Three proposed lower bounds for 8 electrons (7 up, 1 down) in a 2D trap

In the 2D continuum and in oscillator units, 8 electrons (7 up, 1 down) have H = Σ (pᵢ² + rᵢ²)/2 + Σ 12/rᵢⱼ, with 28 pairs. E is the lowest energy.
Test these claims.
(a) The ground state without repulsion, at 19, has a mean rᵢⱼ² of 36/7. By Jensen's inequality E ≥ 19 + 336/√(36/7).
(b) Use 1/r ≥ 3/(2·4.7) − r²/(2·4.7³). Each electron's 7 partners reduce its spring constant by 84/4.7³, and the terms rᵢ·rⱼ average to zero, so E ≥ 19·√(1 − 84/4.7³) + 504/4.7.
(c) The oscillator shells give at least 19, and by convexity the classical potential energy is at least 504/96^(1/3), so E ≥ 19 + 504/96^(1/3).

Final and intermediate bounds are rounded outwards (lower ones down, upper ones up) unless marked otherwise, with their coefficients rounded in the safe direction. The gap comes from the printed bounds.

1. A determinant. Fill the unit oscillator's orbitals, labelled by right and left circular quanta: (0,0) (1,0) (0,1) (2,0) (1,1) (0,2) (3,0) for spin up; (0,0) for spin down. The pair distribution follows from the form factors ⟨a|e^(ik·r)|b⟩, quoted without e^(−x/2), where x = k²/2. Each mode contributes the Laguerre polynomial Lₙ(y) on the diagonal, and the squared modulus (m!/n!)y^(n−m)[Lₘ^(n−m)(y)]² between m < n quanta, with y = x/2.
The diagonal form factors sum to 8 − 11x/2 + 7x²/8 − x³/48, whose square is 64 − 88x + 177x²/4 − 239x³/24 + 191x⁴/192 − 7x⁵/192 + x⁶/2304.
Exchange removes the sum of all squared moduli, 7 + 19x²/4 − x³ + 47x⁴/192 + x⁵/192 + x⁶/2304 (spin up) and 1 (spin down).
Halving the rest, Σ⟨e^(ik·rᵢⱼ)⟩ = (28 − 44x + 79x²/4 − 215x³/48 + 3x⁴/8 − x⁵/48)e^(−x). By Fourier transformation, xʲe^(−x) adds to ⟨rˢ⟩ the Gaussian's value times (−s/2)(1 − s/2)…(j − 1 − s/2).
In Σ⟨1/rᵢⱼ⟩ the powers of x count as 1, 1/2, 3/4, 15/8, … times √(π/2), which gives (28 − 22 + 237/16 − 1075/128 + 315/128 − 315/512)·√(π/2) ≤ 17.872.
No particle can lose a quantum, so the centre of mass is in its ground state, and the relative motion has the oscillator energy 11 + 7 = 18, half of it kinetic.

2. The upper bound. Stretching only the relative coordinates by t gives ⟨H⟩ ≤ 1 + 9/t² + 9t² + 214.47/t. At t = 2.3, E ≤ 143.6.

3. A bound that holds. 1/r is convex in r², so 1/r ≥ 3/(2d) − r²/(2d³) for any d > 0, which leaves a solvable oscillator. The sum of rᵢⱼ² is the particle number times the sum of squared distances from the centre of mass, so only the relative modes soften, to a frequency Ω. Here Ω² = 1 − 96/d³ and the constant is 504/d. Filling shells, the relative modes give at least 18Ω. At and near the optimized d:
d = 4.7: Ω = √(1 − 96/4.7³) ≥ 0.2744 and E ≥ 1 + 18·0.2744 + 504/4.7 ≥ 113.1
d = 5.8: Ω = √(1 − 96/5.8³) ≥ 0.7127 and E ≥ 1 + 18·0.7127 + 504/5.8 ≥ 100.7

4. The claims.
(a) comes to 167.1 (rounded down), and is false: the trial state lies at least 23.5 below it. Jensen's inequality needs the mean rᵢⱼ² of the interacting state, which is free to expand.
(b) comes to about 115.5, which the bounds here don't decide. The argument fails. Σ rᵢ·rⱼ over pairs can be as low as −Σ rᵢ²/2, which replaces 7 by 8 for the relative modes.
(c) comes to about 129.1, which the bounds here don't decide. The argument fails. Both numbers use the whole trap.

Result: 113.1 ≤ E ≤ 143.6. The gap is 24.5% of the trial energy's rise above the free level, 143.6 − 19 = 124.6.